A dilute three-dimensional Bose gas with two repulsive steps

Spinless bosons fill space, with ħ = mass = 1 and a pair potential v(r) that is 4 up to r = 0.1, 2.25 up to r = 1 and 0 beyond. We bound the ground-state energy per particle, e, in the thermodynamic limit, at the densities n = 0.00005, n = 10⁻⁸, n = 10⁻⁹ and n = 2×10⁻¹⁴.

Bounds on e are rounded outwards (lower ones down, upper ones up), and the gaps between them come from the printed numbers. Each k² is rounded down.

Solve ∇²f = vf outwards, with sinh(κr)/r and cosh(κr)/r, κ = √v: κ = 2 gives f′/f = 0.1330 at r = 0.1 and κ = 1.5 gives f′/f = 0.6575 at r = 1. Matching 1 − a/r gives the scattering length a = 0.6575/1.6575 = 0.3967. Energies marked * are in units of the dilute limit, 2πna. The mean field would give e* ≤ 1.893.

Dyson's lemma. If −∇²f + vf = k²f has f > 0 and f′ ≥ 0 up to R, then integrating along rays in the other particles' Voronoi cells gives H ≥ k²X/2, where X counts the particles with a neighbour within R. The others form a packing, so their share is at most √2/(nR³) (Hales), and e ≥ k²(1 − share)/2.

From above, take such an f with f′(b) just above 0, scaled to 1 from b on. Its product over pairs has e = (n/2)∫g(v − ½∇²ln f) (Jackson–Feenberg). The bracket is nonnegative, and as f ≤ 1 the pair distribution obeys g ≤ f²/(1 − h)², with h = n∫(1 − f²). So e ≤ e₂/(1 − h)², where e₂ = (n/2)∫(f′² + vf²).

Quantity | n = 0.00005 | n = 10⁻⁸ | n = 10⁻⁹ | n = 2×10⁻¹⁴
na³ | 3.12×10⁻⁶ | 6.24×10⁻¹⁰ | 6.24×10⁻¹¹ | 1.25×10⁻¹⁵
R | 38 | 640 | 1300 | 55000
k² | 0.0000221 | 4.54×10⁻⁹ | 5.41×10⁻¹⁰ | 7.15×10⁻¹⁵
packed share | 0.5155 | 0.539 | 0.644 | 0.425
e* ≥ | 0.0429 | 0.0419 | 0.0386 | 0.0412
b | 15 | 200 | 500 | 20000
h | 0.01136 | 0.000400 | 0.000249 | 8.00×10⁻⁶
e₂* | 1.03262 | 1.00238 | 1.0010 | 1.0000
e* ≤ | 1.0565 | 1.0032 | 1.0015 | 1.0001

Cells (Lieb–Yngvason). In Neumann cells of side ℓ, keep a share η of the kinetic energy, with gap Δ = ηπ²/(2ℓ²), and turn the rest into UX, with U = (1 − η)k²/2. In the constant state |0⟩ of p particles, let q be the chance that a pair is within R, and q₀ ≤ 1 its value without walls. Then ⟨X⟩ ≥ x = p(q/q₀)(1 − (1 − q₀)^(p−1)), and counting pairs gives ⟨X²⟩/⟨X⟩ ≤ w = min(p, p(p − 1)q[2 + (p − 2)(4q₀ + (p − 3)q)]/x). Since X ≥ X|0⟩⟨0|X/⟨X⟩, the cell's energy Eₚ is at least the smaller root of E² − (Δ + Uw)E + ΔUx, and E₁ = 0. If Eₚ ≥ μp − c up to a p at which Eₚ ≥ μp, superadditivity extends that to all p, and e ≥ μ − c/(nℓ³). The tables show a few p, and their x, w and Eₚ* use unrounded inputs.

n = 0.00005: ℓ = 39, R = 13, k² = 0.000572 and η = 0.41 give Δ* = 10.7, U* = 1.35 and q = 0.1033. Take μ* = 0.3651.
p | 2 | 6 | 10
x | 0.2066 | 2.276 | 5.199
w | 2.000 | 6.000 | 10.00
Eₚ* | 0.2270 | 1.953 | 3.655
Eₚ* − μ*p | −0.5032 | −0.2376 | 0.004
The worst of all p ≤ 10 is p = 2, so e* ≥ 0.3651 − 0.5032/2.96595, which certifies 0.195.

n = 10⁻⁸: ℓ = 880, R = 160, k² = 2.91×10⁻⁷ and η = 0.21 give Δ* = 53.7, U* = 4.61 and q = 0.02034. Take μ* = 0.8105.
p | 2 | 3 | 6 | 13 | 19
x | 0.04068 | 0.1205 | 0.5802 | 2.768 | 5.650
w | 2.000 | 2.127 | 2.784 | 6.126 | 11.38
Eₚ* | 0.1605 | 0.4734 | 2.235 | 9.457 | 15.41
Eₚ* − μ*p | −1.4605 | −1.9581 | −2.628 | −1.0795 | 0.0105
The worst of all p ≤ 19 is p = 6, so e* ≥ 0.8105 − 2.628/6.81472, which certifies 0.424.

n = 10⁻⁹: ℓ = 2100, R = 330, k² = 3.31×10⁻⁸ and η = 0.16 give Δ* = 71.8, U* = 5.58 and q = 0.01353. Take μ* = 0.9148.
p | 2 | 4 | 9 | 17 | 25
x | 0.02706 | 0.1598 | 0.9206 | 3.264 | 6.768
w | 2.000 | 2.193 | 3.200 | 6.559 | 12.41
Eₚ* | 0.1309 | 0.7685 | 4.321 | 13.83 | 22.97
Eₚ* − μ*p | −1.6987 | −2.8907 | −3.9122 | −1.7216 | 0.1
The worst of all p ≤ 25 is p = 9, so e* ≥ 0.9148 − 3.9122/9.261, which certifies 0.492.

n = 2×10⁻¹⁴: ℓ = 120000, R = 9200, k² = 1.52×10⁻¹² and η = 0.072 give Δ* = 495, U* = 14.1 and q = 0.001729. Take μ* = 1.460.
p | 2 | 17 | 34 | 78 | 122
x | 0.003458 | 0.4637 | 1.882 | 9.673 | 22.84
w | 2.000 | 2.512 | 4.078 | 13.34 | 30.84
Eₚ* | 0.04628 | 6.193 | 24.98 | 120.2 | 227.1
Eₚ* − μ*p | −2.87372 | −18.627 | −24.66 | 6.32 | 48.98
The worst of all p ≤ 122 is p = 34, so e* ≥ 1.460 − 24.66/34.56, which certifies 0.746.

Result | n = 0.00005 | n = 10⁻⁸ | n = 10⁻⁹ | n = 2×10⁻¹⁴
e* ≥, cells reoptimized for Temple's Ux(Δ − Uw)/(Δ − Ux) | 0.170 | 0.398 | 0.474 | 0.743
best gap/upper bound | 82% | 58% | 51% | 25%